Cutting planes from counting electrons and coupling spins: 6 electrons in 6 orbitals of the singlet [C]=C=N with its C1–C2 bond stretched to 3.25 Å

The singlet C₂HN (SMILES [C]=C=N, with its heavy atoms numbered from the left), with its C1–C2 bond stretched from 1.27 to 3.25 Å. Bond lengths in Å: C2–N 1.24. We keep 6 electrons in 6 localized RHF/6-31G* orbitals, and freeze the other 14. Filled in the mean field: 1 = sp(C2), 2 = π(C2–N), 3 = p(C1). Empty: 4 = π*′(C2–N), 5 = π*(C2–N), 6 = p′(C1).

H = Σ h_pq E_pq + ½ Σ (pq|rs)(E_pq E_rs − δ_qr E_ps), where E_pq = a_p†a_q + b_p†b_q, and a and b annihilate up and down electrons. Our bounds are for this finite model, defined by these rounded integrals, with h_pq = h_qp, (pq|rs) = (qp|rs) = (rs|pq) and all others zero. Repulsion integrals under 2 were replaced by their mean field. All energies are in millihartree.
h11 = −2278, h22 = −2014, h33 = −1520, h44 = −1828, h55 = −1913, h66 = −1568, h12 = 13, h13 = 2, h14 = 21, h15 = 7, h16 = 31, h23 = −1, h24 = −168, h26 = −4, h34 = −6, h35 = 8, h46 = 6, h56 = 3
(11|11) = 646, (11|22) = 371, (11|33) = 178, (11|44) = 486, (11|55) = 516, (11|66) = 192, (22|22) = 536, (22|33) = 132, (22|44) = 498, (22|55) = 446, (22|66) = 138, (33|33) = 569, (33|44) = 148, (33|55) = 151, (33|66) = 528, (44|44) = 541, (44|55) = 498, (44|66) = 157, (55|55) = 559, (55|66) = 160, (66|66) = 609
(12|12) = 23, (14|14) = 70, (15|15) = 79, (16|16) = 4, (24|24) = 140, (25|25) = 13, (36|36) = 30, (45|45) = 23
(11|15) = −15, (11|16) = −31, (11|24) = 119, (11|26) = 3, (11|34) = 3, (11|35) = −5, (11|46) = 2, (11|56) = 2, (22|15) = 9, (22|16) = −15, (22|24) = −67, (22|26) = 6, (22|34) = 3, (22|35) = −4, (33|12) = −6, (33|14) = −11, (33|15) = −4, (33|16) = 15, (33|24) = 18, (33|26) = −4, (33|34) = −5, (33|35) = 9, (33|46) = 3, (44|15) = 4, (44|16) = −22, (44|24) = 16, (44|26) = 5, (44|34) = 3, (44|35) = −5, (44|46) = 2, (55|15) = 13, (55|16) = −25, (55|24) = 43, (55|26) = 4, (55|34) = 3, (55|35) = −5, (55|46) = 2, (66|12) = −7, (66|14) = −12, (66|15) = −5, (66|16) = 18, (66|24) = 21, (66|26) = −4, (66|34) = −4, (66|35) = 8, (66|46) = 4
(12|14) = 38, (12|25) = 3, (12|45) = 2, (12|46) = −2, (13|15) = −2, (14|25) = 3, (14|26) = −2, (14|45) = 5, (14|46) = −4, (15|24) = −6, (15|56) = −5, (16|24) = −7, (24|46) = 2, (25|45) = 8

How far can a lower bound on the energy E of the lowest singlet be raised by linear inequalities that can be derived by hand, with no new matrix conditions? The variational 2-RDM (two-electron reduced density matrix) lower bound, or bootstrap, is a semidefinite program. Its unknowns are the one- and two-body moments (expectation values), and it minimizes ⟨H⟩ under conditions that the true state meets. The moments that it finds, the minimizer, need not be those of any state. They can be taken real, and averaged over spin rotations. We start with the sum rules ⟨N⟩ = 6, ⟨E_pq N⟩ = 6⟨E_pq⟩ and ⟨S²⟩ = 0, and with ⟨O†O⟩ ≥ 0 for every O that removes two electrons (the P condition), adds two (Q) or moves one (G). At each step we try several further conditions, and keep the cheapest that gains at least three quarters as much as the best.

For orbital 1, say, α1 = a1†a1, β1 = b1†b1, α1′ = 1 − α1, n1 = E11, m1 = 2 − n1, S1 is its spin, and z1, s1 and d1 project on zero, single and double occupation. A configuration lists the number of electrons in each orbital. The upper bound comes from a truncated configuration-interaction (CI) trial state, here multireference CISD (up to two electrons moved from 222000 or 220002), at −7253.734. Its main configurations, with their weights rounded down, are 222000 59.7%, 220002 36.2%, 202200 1.6%, 200202 0.97%, 022020 0.45%, 020022 0.28%. We build several such states with the help of full CI, which is affordable here, and pick one with a small error. Full CI also guides the search, by showing how much is left to gain. Numbers are computed in floating point unless they are called proved. Proved bounds are rounded outwards. Unproved energies and gains can be off by 1 in their last digit, as we round them so that they add up. Working uses the printed numbers, an expectation value given without working uses the unrounded moments, and a 0 may be a small number rounded.

Step 1. P, Q and G give −7259.676, which leaves a gap of 5.942. We show a few of the moments, rounded, in units of 10⁻⁴. We mostly pick ones that differ a lot from the trial state's, or that a test below depends on.
moment | meaning | trial state | minimizer
s3 | p(C1) singly occupied | 0 | 4583
z1 | sp(C2) empty | 114 | 212
m2n5 | holes in π(C2–N) times electrons in π*(C2–N) | 6 | 423
S1·S5 | spin correlation of sp(C2) and π*(C2–N) | −3 | 33
S1·S6 | spin correlation of sp(C2) and p′(C1) | −1 | −82
S3·S6 | spin correlation of p(C1) and p′(C1) | 0 | −3044
E51² | a pair from sp(C2) to π*(C2–N) | −1688 | −2450
Against the trial state, the minimizer changes the terms of H that move no electrons by −4.21. Among the others, it saves most on moving a pair from sp(C2) to π*(C2–N) (−6.02), then an electron from π(C2–N) to π*′(C2–N) (−2.22), then a pair from π(C2–N) to π*′(C2–N) (−2.17).

To find the numbered tests, we scan thousands of simple inequalities at the minimizer, and pick a few that it breaks, favouring short ones with a large estimated gain.

(1) The spin of sp(C2) can't pair fully with p(C1) and p′(C1) at once. They have spin j ≤ 1, and its product with a spin ½ is at least −(j + 1)/2. So S1·(S3 + S6) ≥ −s1.
⟨s1 + S1·S3 + S1·S6⟩ = 54 + (−30) + (−82) = −58, which is impossible. The trial state gives 6.4.

(2) The spin of π*(C2–N) can couple to sp(C2) only while that holds one electron, and S1·S5 is −¾ in a singlet and ¼ in a triplet. So S1·S5 ≤ ¼ s1.
⟨¼ s1 − S1·S5⟩ = ¼(54) − 33 = −19.5, which is impossible. The trial state gives 5.1. Mixing in 19.5/24.6 ≈ 79% of the trial state would repair it, so alone it can close at most that much of the gap.

(3) X = α4 + β5 − α2′ takes integer values, so X(X − 1) ≥ 0.
⟨½X(X − 1)⟩ = ⟨α2′ − α2′α4 − α2′β5 + α4β5⟩ = 341 − 331 − 130 + 74 = −46, which is impossible. The trial state gives 0.6.

A condition's cost is its number of Lagrange multipliers: one for an equation or inequality, and r(r + 1)/2 for each spin block with r rows, which makes 2034 for P, Q and G. Its gain is the rise in the bound when we add it and solve again.
condition | cost | gain
(1) alone | 1 | 0.460
(2) alone | 1 | 0.177
(3) alone | 1 | 0.514
(2) for every choice of orbitals | 30 | 0.553
(1) for every choice of orbitals | 60 | 0.752
(3) for every choice of orbitals | 60 | 0.625
We keep (1) for every choice of orbitals, and the gap falls to 5.190.

Step 2.
moment | meaning | trial state | minimizer
d5 | π*(C2–N) doubly occupied | 76 | 150
s3 | p(C1) singly occupied | 0 | 3814
m1m2 | holes in sp(C2) times holes in π(C2–N) | 3 | 465
S3·S6 | spin correlation of p(C1) and p′(C1) | 0 | −2751
E51² | a pair from sp(C2) to π*(C2–N) | −1688 | −2388

(4) W = 2 S3·S5 + S5·S6 vanishes unless π*(C2–N) has an unpaired electron. If only orbital 3 has one too, W ≥ −3/2, and if only 6 has, W ≥ −¾. If both have, W is ¾ in the quartet and −¾ ± ½√3 in the doublets. So, rounding down, W ≥ −(13/8) s5.
⟨(13/8) s5 + 2 S3·S5 + S5·S6⟩ = (13/8)(96) + 2(−93) + (−3) = −33, which is impossible. The trial state gives 10.2. So alone it can close at most 33/43.2 ≈ 76% of the gap.

(5) X = α3 + β3 + α6 + β6 − α1′ − 1 takes integer values, so X(X − 1) ≥ 0.
⟨½X(X − 1)⟩ = ⟨1 + 2 α1′ − α3 − β3 − α6 − β6 − α1′α3 − α1′β3 − α1′α6 − α1′β6 + α3β3 + α3α6 + β3α6 + α3β6 + β3β6 + α6β6⟩ = 10000 + 2(211) − 5730 − 5730 − 4257 − 4257 − 89 − 88 − 154 − 133 + 3823 + 34 + 1868 + 1868 + 34 + 2349 = −40, which is impossible. The trial state gives 1.1.

(6) Let F be the part of H on sp(C2), π(C2–N) and π*′(C2–N), with the mean field of electrons outside (1 in orbital 3, 1 in orbital 6), which makes h11 = −1910, h22 = −1744, h44 = −1523, h12 = 0, h14 = −2 and h24 = −129.
Diagonalizing it for each number of electrons and spin that can occur there, and rounding down to eighths, shows that F is at least: (0, 0) 0, (1, ½) −1910.125, (2, 0) −3262.125, (2, 1) −3313.875, (3, ½) −4224, (3, 3/2) −4055, (4, 0) −4716.125, (4, 1) −4462.125, (5, ½) −4454, (6, 0) −3677.
With X = n1 + n2 + n4 − 4 and T = S1 + S2 + S4, it follows that F ≥ L = −4716.125 − 297 X + 215 X² − 27 T². This is a subsystem constraint.
As plain numbers, the minimizer has ⟨F⟩ = −4689.34, ⟨X⟩ = −0.0369, ⟨X²⟩ = 0.0838 and ⟨T²⟩ = 0.0101, so ⟨F − L⟩ = −4689.34 + 4716.125 + 297(−0.0369) − 215(0.0838) + 27(0.0101) ≈ −1.92, which is impossible. The trial state gives 2.87. So alone it can close at most 1.92/4.79 ≈ 40% of the gap.

condition | cost | gain
(4) alone | 1 | 0.005
(5) alone | 1 | 0.231
(6) alone | 1 | 0.179
(4), (5) and (6) | 3 | 0.525
(2) for every choice of orbitals | 30 | 0.003
(5) for every choice of orbitals | 60 | 0.310
(3) for every choice of orbitals | 60 | 0.143
(4) for every choice of orbitals | 120 | 0.009
The last addition has cut the gain of (2) for every choice of orbitals from 0.553 to 0.003. We keep (4), (5) and (6), and the gap falls to 4.665.

Step 3.
moment | meaning | trial state | minimizer
s6 | p′(C1) singly occupied | 11 | 3690
m1n4 | holes in sp(C2) times electrons in π*′(C2–N) | 163 | 419
m1n5 | holes in sp(C2) times electrons in π*(C2–N) | 303 | 659
S3·S6 | spin correlation of p(C1) and p′(C1) | 0 | −2632
E51² | a pair from sp(C2) to π*(C2–N) | −1688 | −2313

(7) X = β4 + α5 − α1′ takes integer values, so X(X − 1) ≥ 0.
⟨½X(X − 1)⟩ = ⟨α1′ − α1′β4 − α1′α5 + β4α5⟩ = 191 − 105 − 167 + 62 = −19, which is impossible. The trial state gives 1.

A triangle inequality says that the probabilities of an occupation pattern on three spin orbitals and of its opposite have a nonnegative sum.
condition | cost | gain
(7) alone | 1 | 0.095
(2) for every choice of orbitals | 30 | 0.010
(7) for every choice of orbitals | 60 | 0.095
(3) for every choice of orbitals | 60 | 0.095
all triangle inequalities | 440 | 0.115
We keep (7) alone, and the gap falls to 4.570.

In one more step we solve with 4 conditions, but the one that we would keep narrows the gap by under 1%. We stop without it.

Erdahl's T1 condition is ⟨O†O + OO†⟩ ≥ 0 for any sum O of products of three annihilators. The three-body terms cancel. T2 is like T1, but for products of a creator followed by two annihilators. T2′ extends T2 by letting each of its two squares add its own single annihilators, on any of the same orbitals, to O.
These three additions cost 64, and close 23% of the gap. Leaving out each addition in turn would lose 0.315, 0.526 and 0.095. For comparison, P, Q and G would leave 1.373 with all of T1 at a cost of 2695, or 0.837 with all of T2′ at a cost of 30201. On top of all of T2′, our inequalities would add next to nothing.

For the conditions that we kept, the Lagrange multipliers write H as a constant plus terms with nonnegative expectation values (a sum-of-squares certificate, too long to print). Rounding them and the trial state, checking in exact arithmetic and rounding the result outwards proves −7258.305 ≤ E ≤ −7253.734.
Evaluating the certificate in the trial state shows where the remaining gap is, rounded so as to add up: 0.538 in P, 0.977 in Q, 2.250 in G, 0.076 in (1) for every choice of orbitals, 0.720 in (4), (5) and (6) and 0.009 in (7). Full CI gives −7254.481, so 0.747 of the gap is the trial state's own error.